Bounds on the spin states of a triangle of two-orbital ions with seven electrons

The cluster has six orbitals and seven electrons, with model parameters in eV:
- ions A, B and C: orbitals a and b at ε = 0, with a raised by 0.3; U = 5, J = 0.8
Each atom has Σ εᵢnᵢ + U Σ nᵢ↑nᵢ↓, plus Kanamori's (U − 5J/2)nᵢnⱼ − 2J Sᵢ·Sⱼ + J(c†ᵢ↑c†ᵢ↓cⱼ↓cⱼ↑ + h.c.) for each pair of its orbitals. The hopping −t Σσ (c†ᵢσ cⱼσ + h.c.) has t = 0.6 for A(a)–B(a), B(a)–C(a) and A(a)–C(a).

E(S) is this finite model's lowest energy with total spin S, measured from 17.1 eV, the rounded minimum without hopping. Which spin is lowest, and how much of the Hilbert space does a proof need?

Bounds are rounded outwards (lower ones down, upper ones up, after a tiny safety margin that can shift even round values). Unless stated otherwise, differences and percentages come from the printed numbers, and those marked ≤ are rounded up.

Write n(s) for an atom with n electrons and spin s. The atomic multiplets used below are
- A, B and C: 1(1/2) at 0 and 0.3; 2(1) at 2.9; 2(0) at 4.446, 4.5 and 6.154; 3(1/2) at 11.3 and 11.6; 4(0) at 22.6

Sort the states of spin S into classes by the multiplet on each atom, merging classes that differ by a symmetry of the bond pattern. If a state's parts have lengths xₖ, then ⟨H⟩ ≥ Σ fₖxₖ² − 2Σ τₖₗxₖxₗ, where fₖ is class k's atomic energy and τₖₗ, for l < k, is the norm of the hopping between two classes. So this comparison matrix's lowest eigenvalue bounds E(S) from below. H also conserves the parity of the electron count in each of {A(a), B(a), C(a)}, A(b), B(b) and C(b), so each parity sector can have its own matrix, and E(S) is at least the least of their bounds. Numerically a lowest state lies in (odd, odd, even, odd) for S = 1/2 and (even, odd, odd, odd) for S = 3/2 and 5/2. There the matrix has 11 classes for S = 1/2, three classes for S = 3/2 and one class for S = 5/2. Hopping within a class lowers f by the amount shown.

class | A B C | f | τ to earlier rows, S = 1/2 | τ to earlier rows, S = 3/2 | τ to earlier rows, S = 5/2 | x² at the bound, S = 5/2 | true weight
1 | 3(1/2) 2(1) 2(1) | 0 | – | no such state | no such state | – | –
2 | 3(1/2) 2(1) 2(1) | 0.3 | no such state | 0.900 within | 1.20 within | 1.000 | 1.000
3 | 3(1/2) 2(1) 2(0) | 1.6 | – | no such state | no such state | – | –
4 | 3(1/2) 2(1) 2(0) | 1.846 | 0.697 to 1, 0.349 to 3, 0.300 within | no such state | no such state | – | –
5 | 3(1/2) 2(1) 2(0) | 1.9 | no such state | 0.671 to 2, 0.900 within | no such state | – | –
6 | 3(1/2) 2(0) 2(0) | 3.2 | – | no such state | no such state | – | –
7 | 3(1/2) 2(0) 2(0) | 3.446 | 0.604 to 3, 0.520 to 4, 0.493 to 6, 0.300 within | no such state | no such state | – | –
8 | 3(1/2) 2(1) 2(0) | 3.554 | 0.483 to 1, 0.242 to 3, 0.300 within | no such state | no such state | – | –
9 | 3(1/2) 2(0) 2(0) | 5.154 | 0.419 to 3, 0.342 to 6, 0.520 to 8, 0.300 within | no such state | no such state | – | –
10 | 3(1/2) 3(1/2) 1(1/2) | 5.8 | 1.04 to 1, 0.849 to 3, 0.493 to 4, 0.600 to 6, 0.493 to 7, 0.342 to 8, 0.342 to 9 | no such state | no such state | – | –
11 | 3(1/2) 3(1/2) 1(1/2) | 6.1 | no such state | 1.20 to 2, 1.20 to 5 | no such state | – | –
12 | 3(1/2) 3(1/2) 1(1/2) | 6.4 | 0.419 to 4, 0.419 to 7, 0.604 to 8, 0.604 to 9 | no such state | no such state | – | –
13 | 4(0) 2(1) 1(1/2) | 8.4 | 0.849 to 1, 0.424 to 3, 0.600 to 10, 0.300 within | no such state | no such state | – | –
14 | 4(0) 2(0) 1(1/2) | 10 | 0.735 to 3, 0.600 to 6, 0.600 to 10, 0.520 to 13, 0.300 within | no such state | no such state | – | –

With their entries unrounded, the matrices' lowest eigenvalues are at least −0.7811, −1.1788 and −0.9001. Next, keep all states below a cut in f. Alone they give an upper bound. Keeping their coupling to the rest, whose own block is replaced by floors from its comparison matrix, gives a lower bound. For S = 5/2 the cuts keep 6, 6, 6 and 6 of 6 states. The last row is a verified diagonalization, and the others took 0.5 s in all.

method | E(1/2) | E(3/2) | E(5/2)
classes by charge alone | ≥ −1.090 | ≥ −1.279 | ≥ −0.901
classes by multiplet | ≥ −0.900 | ≥ −1.179 | ≥ −0.901
classes by multiplet and parity | ≥ −0.900 | ≥ −1.179 | ≥ −0.901
cut at 1 eV | [−0.900, −0.299] | [−0.846, −0.599] | [−0.901, −0.899]
cut at 3 eV | [−0.557, −0.432] | [−0.716, −0.696] | [−0.901, −0.899]
cut at 6 eV | [−0.514, −0.436] | [−0.716, −0.696] | [−0.901, −0.899]
cut at 10 eV | [−0.506, −0.505] | [−0.716, −0.715] | [−0.901, −0.899]
all states | [−0.5059, −0.5058] | [−0.7160, −0.7159] | [−0.9001, −0.8999]

For S = 5/2 the multiplet bound in the sector shown is tight to 10⁻⁶ eV before rounding. The ground state is a sextet, and the quartet is 183.9 to 184.2 meV higher. Given its upper bound, the rows down to the cut at 3 eV already exclude the other spins shown. Comparing the bounds by multiplet and parity with each other would wrongly favour S = 3/2.

With every hopping scaled, the bound by multiplet and parity and a numerical eigenvector give these brackets.

factor | E(1/2) | E(3/2) | E(5/2) | width/|E(5/2)|
0.25 | [−0.0403, −0.0337] | [−0.0438, −0.0340] | [−0.00001, 0.00001] | –
0.5 | [−0.173, −0.133] | [−0.298, −0.185] | [−0.30001, −0.29999] | ≤0.01%
1.5 | [−1.882, −1.050] | [−2.246, −1.270] | [−1.50001, −1.49999] | ≤0.01%
2 | [−3.080, −1.705] | [−3.411, −1.874] | [−2.10001, −2.09999] | ≤0.01%